Order of two Bloch levels at X in a face-centred cubic lattice with space group Fm3̄

A particle in the infinite continuum has H = −∇² + V, with

V = 1.5 C₁ − 0.5 C₂
C₁ = cos 3x cos y cos z + cyclic
C₂ = cos(4x + 2z) + cos(4x − 2z) + cyclic

Lengths are in units of a/2π and energies of (2πħ/a)²/2m, for a cube of side a. Reciprocal vectors G = (h, j, l) have integer entries that are all even or all odd, and |G|² = h² + j² + l².

At Bloch vector k = (1, 0, 0), sector A is even under (x, y, z) → (−x, y, z), (x, −y, −z) and (x, −y, z). Sector B is even under (x, −y, −z), and odd under (−x, y, z) and (−x, −y, z). Bound their lowest levels, E_A and E_B, and Δ = E_B − E_A. “+ cyclic” adds the two images, under x → y → z → x, of all the terms before it in its sum.

Bounds are rounded outwards (lower ones down, upper ones up), and each term in a sum's upper bound is rounded up. Percentages and bounds on Δ come from the printed numbers.

Term by term, V ≥ v = −(1.5×3 + 0.5×6) = −7.5.

Sector A has symmetrized waves of kinetic energy 1, 2, 5, …, of which twelve are needed.

function | kinetic energy t | mean square
f₁ = cos x | 1 | 1/2
f₂ = cos 2x cos y cos z | 6 | 1/8
f₃ = cos 3y cos z | 10 | 1/4
f₄ = cos y cos 3z | 10 | 1/4
f₅ = cos 3x cos 2z | 13 | 1/4
f₆ = cos 2x cos 3y cos z | 14 | 1/8
f₇ = cos 2x cos y cos 3z | 14 | 1/8
f₈ = cos x cos 4y | 17 | 1/4
f₉ = cos 4x cos y cos z | 18 | 1/8
f₁₀ = cos x cos 2y cos 4z | 21 | 1/8
f₁₁ = cos 3x cos 4y | 25 | 1/4
f₁₂ = cos 5x cos 2z | 29 | 1/4

C₁f₁ = (1/2) f₂ + (1/2) f₃ + (1/2) f₄ + (1/2) f₆ + (1/2) f₇ + (1/2) f₉
C₂f₁ = f₅ + f₈ + 2 f₁₀ + f₁₁ + f₁₂
Vf₁ = 0.75 f₂ + 0.75 f₃ + 0.75 f₄ − 0.5 f₅ + 0.75 f₆ + 0.75 f₇ − 0.5 f₈ + 0.75 f₉ − f₁₀ − 0.5 f₁₁ − 0.5 f₁₂

So f₁ has energy θ = 1, and squared couplings (after normalization) w₂ = 0.75²/4 = 0.140625, w₃ = 0.75²/2 = 0.28125, w₄ = 0.75²/2 = 0.28125, w₅ = 0.5²/2 = 0.125, w₆ = 0.75²/4 = 0.140625, w₇ = 0.75²/4 = 0.140625, w₈ = 0.5²/2 = 0.125, w₉ = 0.75²/4 = 0.140625, w₁₀ = 1²/4 = 0.25, w₁₁ = 0.5²/2 = 0.125 and w₁₂ = 0.5²/2 = 0.125. W = V − v is nonnegative with mean 7.5 in f₁, so Cauchy–Schwarz gives W ≥ |Wf₁⟩⟨Wf₁|/⟨f₁, Wf₁⟩ (Aronszajn). This rank-one term lifts the lowest level of −∇² + v from −6.5 to at least E, for any E between that and the next level, −5.5, at which Σ w/(t + v − E) ≤ 7.5²/(E + 6.5) − 7.5. At E = −5.51 the left side is 0.140625/4.01 + 0.5625/8.01 + 0.125/11.01 + 0.28125/12.01 + 0.125/15.01 + 0.140625/16.01 + 0.25/19.01 + 0.125/23.01 + 0.125/27.01 ≤ 0.036 + 0.071 + 0.012 + 0.024 + 0.009 + 0.009 + 0.014 + 0.006 + 0.005 = 0.186 and the right is at least 49.318, so E_A ≥ −5.51. V averages 0 in f₃, so f₁ + u f₃ has energy (1 + 0.75 u + 5 u²)/(1 + 0.5 u²), and u = −0.083 gives E_A ≤ 0.97.

Sector B starts at t = 1, 5, 5, …, of which ten are needed.

function | t | mean square
g₁ = sin x | 1 | 1/2
g₂ = sin 2x cos y cos z | 6 | 1/8
g₃ = sin 3x cos 2z | 13 | 1/4
g₄ = sin 2x cos 3y cos z | 14 | 1/8
g₅ = sin 2x cos y cos 3z | 14 | 1/8
g₆ = sin x cos 4y | 17 | 1/4
g₇ = sin 4x cos y cos z | 18 | 1/8
g₈ = sin x cos 2y cos 4z | 21 | 1/8
g₉ = sin 3x cos 4y | 25 | 1/4
g₁₀ = sin 5x cos 2z | 29 | 1/4

C₁g₁ = −(1/2) g₂ + (1/2) g₄ + (1/2) g₅ + (1/2) g₇
C₂g₁ = −g₃ − g₆ + 2 g₈ + g₉ + g₁₀
Vg₁ = −0.75 g₂ + 0.5 g₃ + 0.75 g₄ + 0.75 g₅ + 0.5 g₆ + 0.75 g₇ − g₈ − 0.5 g₉ − 0.5 g₁₀

Here θ = 1, and w₂ = 0.75²/4 = 0.140625, w₃ = 0.5²/2 = 0.125, w₄ = 0.75²/4 = 0.140625, w₅ = 0.75²/4 = 0.140625, w₆ = 0.5²/2 = 0.125, w₇ = 0.75²/4 = 0.140625, w₈ = 1²/4 = 0.25, w₉ = 0.5²/2 = 0.125 and w₁₀ = 0.5²/2 = 0.125. Now W has mean 7.5, and E = −2.51 lies between −6.5 and −2.5. The sum is 0.140625/1.01 + 0.125/8.01 + 0.28125/9.01 + 0.125/12.01 + 0.140625/13.01 + 0.25/16.01 + 0.125/20.01 + 0.125/24.01 ≤ 0.140 + 0.016 + 0.032 + 0.011 + 0.011 + 0.016 + 0.007 + 0.006 = 0.239, against 7.5²/3.99 − 7.5 ≥ 6.597, so E_B ≥ −2.51. V averages 0.25 in g₂, so g₁ + u g₂ has energy (1 − 0.375 u + 1.5625 u²)/(1 + 0.25 u²), and u = 0.14 gives E_B ≤ 0.98.

So far −3.48 ≤ Δ ≤ 6.49, which leaves the order open. Now let P project on a sector's n functions of least kinetic energy, listed above or not. Ritz's upper bound ignores the rest. Schur's lower bound keeps the couplings to them, but lowers V to −7.5 among them. Aronszajn's lowers W = V + 7.5 ≥ 0 to WP(PWP)⁻¹PW, and also bounds the second level, which Temple's inequality needs.

sector | n | Ritz (upper) | Schur | Aronszajn | Temple | (upper − best lower)/splitting | time
A | 1 | 1.00 | −5.51 | −5.51 | no bound | 5889% | 4 ms
A | 4 | 1.00 | −1.66 | −1.56 | no bound | 2316% | 6 ms
A | 9 | 0.90 | 0.69 | 0.71 | −1.38 | 172% | 5 ms
A | 20 | 0.810 | 0.786 | 0.786 | 0.274 | 22% | 7 ms
A | 44 | 0.79295 | 0.79210 | 0.79212 | 0.75557 | 0.75% | 12 ms
A | 99 | 0.7922261 | 0.7922161 | 0.7922162 | 0.7914210 | 0.0090% | 32 ms
A | 224 | 0.79221699 | 0.79221697 | 0.79221697 | 0.79221542 | 1.8×10⁻⁵% | 0.1 s
B | 1 | 1.00 | −2.51 | −2.51 | no bound | 3175% | 4 ms
B | 3 | 1.00 | −1.56 | −1.54 | no bound | 2298% | 4 ms
B | 8 | 0.97 | 0.85 | 0.85 | 0.69 | 109% | 5 ms
B | 20 | 0.9073 | 0.9011 | 0.9011 | 0.8750 | 5.6% | 8 ms
B | 47 | 0.902834 | 0.902759 | 0.902759 | 0.901995 | 0.068% | 14 ms
B | 106 | 0.90277057 | 0.90277028 | 0.90277028 | 0.90276460 | 0.00026% | 37 ms

Hence 0.11055329 ≤ Δ ≤ 0.11055360, and A is lower. Among all the levels at this k (uncertified), E_A is band 1 and E_B is band 2.

First-order perturbation theory gives Δ = 0, missing the splitting. Second order gives 1 − 0.140625/5 − 0.5625/9 − 0.125/12 − 0.28125/13 − 0.125/16 − 0.140625/17 − 0.25/20 − 0.125/24 − 0.125/28 ≈ 0.8391 for A, which is provably too high, by about 42% of |Δ|. For B it gives 1 − 0.140625/5 − 0.125/12 − 0.28125/13 − 0.125/16 − 0.140625/17 − 0.25/20 − 0.125/24 − 0.125/28 ≈ 0.9016, which is provably too low, by about 1.1% of |Δ|.

Against E_A ≈ 0.7922, at n = 9 the Ritz value, 0.8994, is 0.1072 too high and the Schur bound, 0.6946, is 0.0976 too low. The omitted part of the state has mean kinetic energy 17 and mean potential −1.7 (uncertified), where the bound assumes −7.5. Giving every omitted function the least of their kinetic energies, 13, makes the Schur bound 0.5168, which multiplies its error by 2.8.